Moment hierarchy for the spin-1/2 XY model on a partly triangle-decorated martini lattice, J = (1, 0.4, 0.2, 0.2)

Spins 1/2 with Pauli matrices X, Y, Z sit on the infinite martini lattice with an extra site joined to both ends of each bond of one kind. Its 2D cell has seven sites (A, B1 to B3, C1 to C3), and B2(−1,1) is B2 shifted by (−1,1) cells. Each cell's twelve bonds form four symmetry classes:
class 1, J₁ = 1: B1–B2(−1,1), B1–B3(0,1), B2–B3(1,0) (original bonds, making triangles)
class 2, J₂ = 0.4: A–B1, A–B2, A–B3 (original bonds, making three-arm stars)
class 3, J₃ = 0.2: B1–C1, B2–C2, B3–C3 (making dimers)
class 4, J₄ = 0.2: A–C1, A–C2, A–C3 (making three-arm stars)
H = Σ J (XᵢXⱼ + YᵢYⱼ) counts each bond once. Bound the ground-state energy per site, e.

Bounds and proved ranges are rounded outwards (lower ends down, upper ends up). Gaps and percentages come from the printed numbers.

Let t₁, t₂, t₃, t₄ be the means of ⟨XX + YY⟩ over each class. Then e = (3/7)t₁ + (6/35)t₂ + (3/35)t₃ + (3/35)t₄. Averaged over spin rotations about z, a bond has ⟨XX⟩ = ⟨YY⟩ = t/2. One bond splits into blocks with ZZ = −1 and 1, with levels −2, 2, 0 in class 1; −0.8, 0.8, 0 in class 2; −0.4, 0.4, 0 in classes 3 and 4. Term by term, e ≥ −(3/7) × 2 − (3/7) × 0.8 − (6/7) × 0.4 > −1.5429.

Any state bounds e from above. These repeat a unit along the given cell vectors, perhaps with commuting or disjoint gates on top, so that interval arithmetic can evaluate them on the infinite lattice.
optimized unit | repeated by | e ≤
28 unentangled spins | (2,−2) (1,1) | −0.4047
21 spins with 36 commuting gates exp(−iθSᶻSᶻ), one a bond, in local axes | (1,1) (1,−2) | −0.4588
one 16-site and five 1-site clusters | (1,1) (1,−2) | −0.4624
one 16-site and five 1-site clusters joined by five 4-site gates | (1,1) (1,−2) | −0.4734

The matrix ⟨P†Q⟩ over any list of operators is positive semidefinite in every state. A ground state averaged over symmetries keeps its energy, so entries can be equated under translations and 6 point operations, and many vanish or coincide by spin symmetries and time reversal. Optimizing over the remaining entries, or moments, is a semidefinite program, whose dual certificate is verified in interval arithmetic. Lists are centred on A, B1 and C1, with 1 included, and reach is the sum of an operator's sites' distances from the centre, in bonds. For example, with A, B1, C1, B2 as sites 0 to 3, the matrix's real part includes
P \ Q | X₀ | X₁ | X₂ | iZ₀Y₂ | iZ₀Y₃
X₀ | 1 | (1/2)t₂ | (1/2)t₄ | (1/2)t₄ | (1/2)t₂
X₁ | (1/2)t₂ | 1 | (1/2)t₃ | 0 | 0
X₂ | (1/2)t₄ | (1/2)t₃ | 1 | −⟨Z₀Z₂⟩ | 0
iZ₀Y₂ | (1/2)t₄ | 0 | −⟨Z₀Z₂⟩ | 1 | ⟨Y₂Y₃⟩
iZ₀Y₃ | (1/2)t₂ | 0 | 0 | ⟨Y₂Y₃⟩ | 1

rung | operators added (how many at each centre) | moments | e ≥ | relative gap to −0.4734 | uncertified t₁, t₂, t₃, t₄ | seconds
1 | X, Y, Z to reach 1 (21+15+9); H's own bond strings to reach 1 (12+8+4) | 18 | −0.6295 | 33% | −0.88, −0.98, 0.02, −1.03 | <0.1
2 | X, Y, Z to reach 3 (75+75+51); H's own bond strings to reach 4 (36+36+24) | 210 | −0.5600 | 18% | −0.67, −1.28, −1.22, 0.57 | <0.1
3 | other Pauli strings on bonds to reach 2 (63+42+21) | 289 | −0.5369 | 13% | −0.67, −1.04, −0.69, −0.16 | 0.1
4 | products of spins two steps apart to reach 2 (162+108+54) | 760 | −0.5265 | 11% | −0.66, −1.06, −0.65, −0.10 | 0.4
5 | three-spin products to reach 2 (405+162+27) | 1338 | −0.5149 | 8.8% | −0.65, −1.05, −0.58, −0.10 | 2
6 | H's own bond strings to reach 6 (72+72+48); other Pauli strings on bonds to reach 5 (210+210+140); products of spins two steps apart to reach 3 (216+180+108); three-spin products to reach 3 (567+378+189) | 4398 | −0.5035 | 6.4% | −0.64, −1.00, −0.47, −0.21 | 26
Three-spin products live on connected triples.

Starting from rung 5's −0.5149, each group of operators is either dropped or extended by one shell, and the extensions' gains were used to choose rung 6:
operators | e ≥ if dropped | next reach (how many) | moments | e ≥ if extended
X, Y, Z | −0.5158 | 4 (147+123+99) | 2468 | −0.5147
H's own bond strings | −0.5199 | 5 (60+60+40) | 1658 | −0.5131
other Pauli strings on bonds | −0.5171 | 3 (105+98+63) | 1517 | −0.5105
products of spins two steps apart | −0.5168 | 3 (216+180+108) | 1857 | −0.5129
three-spin products | −0.5265 | 3 (567+378+189) | 1859 | −0.5070
Dropping three-spin products costs most, 0.0116 or 28% of that rung's gap. Of the extensions that were run, that of three-spin products gains most, 0.0079 or 19% of that rung's gap. Adding other Pauli strings on bonds gained 0.0231 at first, but only 0.0022 of that is lost by dropping them now.

Rung 6 raises the −1.5429 found by hand to −0.5035, with a separate certificate that isn't printed. So −0.5035 ≤ e ≤ −0.4734, which is 0.0687 to 0.0988 below the unentangled state's −0.4047. Diagonalizing 14 sites with periods (1,0) (1,−2) gives an uncertified −0.4901. Minimizing and maximizing a mean under rung 5 and e ≤ −0.4734 bounds it too.
symmetry-averaged mean | rung 6, uncertified | best trial state | proved range
t₁ | −0.640 | −0.637 | −0.667 to −0.505
t₂ | −0.999 | −0.870 | −1.284 to −0.301
t₃ | −0.467 | −0.099 | not run
t₄ | −0.209 | −0.500 | −1.221 to 0.998
XX on A–B1(0,−1) (2 steps) | 0.147 | not run | −0.156 to 0.302
XX on A–C1(0,−1) (3 steps) | −0.064 | not run | −0.658 to 0.491
XX on A–A(1,0) (3 steps) | −0.149 | not run | −0.458 to 0.731
XX on A–B1(1,0) (4 steps) | 0.123 | not run | not run
XX on A–C1(1,0) (4 steps) | −0.001 | not run | not run

At other values of J₂, rung 5 and a state with commuting gates, its repeating unit and angles chosen afresh for each row, give these bounds, beside the rung's uncertified means:
J₂ | e ≥ | e ≤ | relative gap | t₁ | t₂ | t₃ | t₄ | XX on A–B1(0,−1)
−0.2 | −0.5587 | −0.5265 | 6.1% | −0.62 | 0.97 | −1.27 | −1.15 | −0.21
0 | −0.4856 | −0.4544 | 6.9% | −0.65 | 0.70 | −1.25 | −1.18 | −0.16
0.2 | −0.4488 | −0.4261 | 5.3% | −0.66 | −0.05 | −0.99 | −0.89 | −0.001
0.6 | −0.6097 | −0.5427 | 12% | −0.63 | −1.15 | −0.63 | 0.12 | 0.19
0.8 | −0.7103 | −0.6369 | 12% | −0.62 | −1.20 | −0.63 | 0.22 | 0.20
1.2 | −0.9199 | −0.8381 | 9.8% | −0.60 | −1.24 | −0.57 | 0.28 | 0.20